Casimir bounds for a Heisenberg magnet on an infinite decorated chain of three sites per cell

Site i has spin sᵢ and spin vector Sᵢ (ħ = 1). H is the sum of h over all shifts of the site numbers by multiples of 3. Enclose the ground-state energy per cell, e₀, for
  (a) h = 2S₁·S₂ + S₂·S₃ + S₂·S₄ + S₂·S₅ + S₃·S₄ + S₃·S₆, with spin 5/2 on sites 1 and 3; 1/2 on site 2
  (b) h = 3S₁·S₂ + S₂·S₃ + 3S₂·S₄ + 3S₂·S₅ + S₃·S₄ + 3S₃·S₆, with all spins 1/2
  (c) h = 2S₁·S₂ + S₂·S₃ + S₂·S₄ + S₂·S₅ + 2S₃·S₄ + S₃·S₆, with all spins 1/2

Bounds are rounded outwards (lower ones down, upper ones up). Percentages come from the rounded numbers as printed.

(a) Giving each term its own lowest eigenvalue, e₀ ≥ −101/4. Larger blocks can do better, and the addition of angular momenta solves some of them. Translates of a term count as the same term.

If the spins of two groups of sites add up to p ≥ q, the scalar product of their spin vectors is at least −q(p + 1). Allowing stars (a site with some of its neighbours), write h as the sum of the left sides in
  S₁·S₂ ≥ −(1/2)·(7/2) = −7/4
  (1/2)S₄·(S₂ + S₃ + S₅) ≥ −(1/2)·(5/2)·(9/2) = −45/8
  (1/2)S₅·(S₂ + S₄ + S₆ + S₇ + S₈) ≥ −(1/2)·(1/2)·(19/2) = −19/8
  (1/2)S₆·(S₃ + S₅ + S₇ + S₉) ≥ −(1/2)·(5/2)·9 = −45/4
The shared terms add up: 1 + 1/2 + 1/2 = 2 for S₁·S₂; 1/2 + 1/2 = 1 for S₂·S₄, S₃·S₄, S₂·S₃; (1/2)·2 = 1 for S₂·S₅, S₃·S₆. So e₀ ≥ −21.

Over all pairs of a group with total spin S, Σ Sᵢ·Sⱼ = [S(S+1) − Σ sᵢ(sᵢ+1)]/2. Allowing fully connected groups, write h as the sum of the left sides in
  (3/2)S₁·S₂ ≥ −(3/2)·(1/2)·(7/2) = −21/8
  (1/2)S₅·(S₂ + S₄ + S₆ + S₇ + S₈) ≥ −19/8
  (1/2)S₆·(S₃ + S₇ + S₉) ≥ −(1/2)·(5/2)·(17/2) = −85/8
  (1/2)[S₂·S₃ + S₂·S₄ + S₃·S₄] ≥ (1/2)(3/4 − 3/4 − 2·(35/4))/2 = −35/8
Here 3/2 + 1/2 = 2 for S₁·S₂; (1/2)·2 = 1 for S₂·S₅, S₃·S₆; 1/2 + 1/2 = 1 for S₂·S₃, S₂·S₄, S₃·S₄. So e₀ ≥ −20. Allowing bipartite blocks (two groups with every bond between them) gains nothing.

For an upper bound, take the state, repeated every six sites, with
  S₁ and S₂ coupled to spin 2 up, with scalar product −7/4 and ⟨S₁ᶻ⟩ = 7/3, ⟨S₂ᶻ⟩ = −1/3
  S₄ and S₅ coupled to spin 2 down, with scalar product −7/4 and ⟨S₄ᶻ⟩ = −7/3, ⟨S₅ᶻ⟩ = 1/3
  S₃ᶻ = 5/2, S₆ᶻ = −5/2
The moments follow from a rule: if spins p and q are coupled to total spin S with Sᶻ = S, the first has the mean z component [S(S+1) + p(p+1) − q(q+1)]/(2S + 2). A bond between separate factors of the state gives ⟨Sᵢᶻ⟩⟨Sⱼᶻ⟩. Two cells give e₀ ≤ [2·(−7/4) + (−1/3)·(5/2) + (−1/3)·(−7/3) + (−1/3)·(1/3) + (5/2)·(−7/3) + (5/2)·(−5/2) + 2·(−7/4) + (1/3)·(−5/2) + (1/3)·(7/3) + (1/3)·(−1/3) + (−5/2)·(7/3) + (−5/2)·(5/2)]/2 = −63/4 = −15.75.

Hence −20 ≤ e₀ ≤ −15.75, a gap of 27% of the trial energy's depth below the spectrum's mean (at 0).

(b) Term by term, e₀ ≥ −21/2.

Allowing stars, write h as the sum of the left sides in
  (1/2)S₄·(S₂ + S₅) ≥ −(1/2)·(1/2)·2 = −1/2
  S₄·(S₂ + S₃ + S₅) ≥ −(1/2)·(5/2) = −5/4
  (1/2)S₅·(S₂ + S₄ + S₇ + S₈) ≥ −(1/2)·(1/2)·3 = −3/4
  S₅·(S₂ + S₄ + S₆ + S₇ + S₈) ≥ −7/4
  (3/2)S₆·(S₃ + S₉) ≥ −(3/2)·(1/2)·2 = −3/2
Here 1/2 + 1 + 1/2 + 1 = 3 for S₂·S₄, S₁·S₂; (1/2)·2 + 1·2 = 3 for S₂·S₅; (3/2)·2 = 3 for S₃·S₆. So e₀ ≥ −23/4 = −5.75.

Allowing fully connected groups, write h as the sum of the left sides in
  (1/2)S₆·(S₃ + S₉) ≥ −1/2
  S₆·(S₃ + S₅ + S₇ + S₉) ≥ −(1/2)·3 = −3/2
  3[S₂·S₄ + S₂·S₅ + S₄·S₅] ≥ 3(3/4 − 3·(3/4))/2 = −9/4
Here (1/2)·2 + 1·2 = 3 for S₃·S₆. So e₀ ≥ −17/4 = −4.25. Allowing bipartite blocks gains nothing.

For an upper bound, take the state, repeated every six sites, with
  the singlets S₁·S₂ = S₃·S₆ = S₄·S₅ = −3/4
Two cells give e₀ ≤ [3·(−3/4) + 3·(−3/4) + 3·(−3/4)]/2 = −27/8 = −3.375.

Hence −4.25 ≤ e₀ ≤ −3.375, a gap of 26% of the trial energy's depth below the spectrum's mean (at 0). A ring of 12 sites gives −3.874 (uncertified).

(c) Term by term, e₀ ≥ −6.

Allowing stars, write h as the sum of the left sides in
  S₄·(S₃ + S₅) ≥ −(1/2)·2 = −1
  (1/2)S₄·(S₂ + S₃ + S₅) ≥ −(1/2)·(1/2)·(5/2) = −5/8
  (1/2)S₅·(S₂ + S₄ + S₆ + S₇ + S₈) ≥ −(1/2)·(1/2)·(7/2) = −7/8
  (1/2)S₆·(S₃ + S₅ + S₇ + S₉) ≥ −3/4
Here 1 + 1/2 + 1/2 = 2 for S₃·S₄, S₁·S₂; 1/2 + 1/2 = 1 for S₂·S₄, S₂·S₃; (1/2)·2 = 1 for S₂·S₅, S₃·S₆. So e₀ ≥ −13/4 = −3.25.

Allowing fully connected groups, write h as the sum of the left sides in
  (7/6)S₄·(S₃ + S₅) ≥ −(7/6)·(1/2)·2 = −7/6
  (1/6)S₅·(S₂ + S₄ + S₆ + S₈) ≥ −(1/6)·(1/2)·3 = −1/4
  (1/2)S₆·(S₃ + S₅ + S₇ + S₉) ≥ −3/4
  (1/3)[S₂·S₃ + S₂·S₄ + S₃·S₄] ≥ (1/3)(3/4 − 3·(3/4))/2 = −1/4
  (2/3)[S₂·S₄ + S₂·S₅ + S₄·S₅] ≥ (2/3)(3/4 − 3·(3/4))/2 = −1/2
Here 7/6 + 1/2 + 1/3 = 2 for S₃·S₄; 7/6 + 1/6 + 2/3 = 2 for S₁·S₂; (1/6)·2 + 2/3 = 1 for S₂·S₅; 1/6 + 1/2 + 1/3 = 1 for S₂·S₃; (1/2)·2 = 1 for S₃·S₆; 1/3 + 2/3 = 1 for S₂·S₄. So e₀ ≥ −35/12 ≥ −2.9167. Allowing bipartite blocks gains nothing.

For an upper bound, take the state, repeated every six sites, with
  S₄ and S₃ + S₅ (spin 1) coupled to spin 1/2 down, with scalar product −1 and ⟨S₃ᶻ⟩ = ⟨S₅ᶻ⟩ = −1/3, ⟨S₄ᶻ⟩ = 1/6
  S₆ + S₈ (spin 1) and S₇ coupled to spin 1/2 up, with scalar product −1 and ⟨S₆ᶻ⟩ = ⟨S₈ᶻ⟩ = 1/3, ⟨S₇ᶻ⟩ = −1/6
In a group of sites at its largest spin p, Sᵢ acts as sᵢ/p times the group's spin, and an inner bond gives sᵢsⱼ. Two cells give e₀ ≤ [2·(−1/2) + (1/3)·(−1/3) + (1/3)·(1/6) + (1/3)·(−1/3) + 2·(−1/2) + (−1/3)·(1/3) + 2·(−1/2) + (−1/3)·(1/3) + (−1/3)·(−1/6) + (−1/3)·(1/3) + 2·(−1/2) + (1/3)·(−1/3)]/2 = −41/18 ≤ −2.2777.

Hence −2.9167 ≤ e₀ ≤ −2.2777, a gap of 28% of the trial energy's depth below the spectrum's mean (at 0). A ring of 12 sites gives −2.607.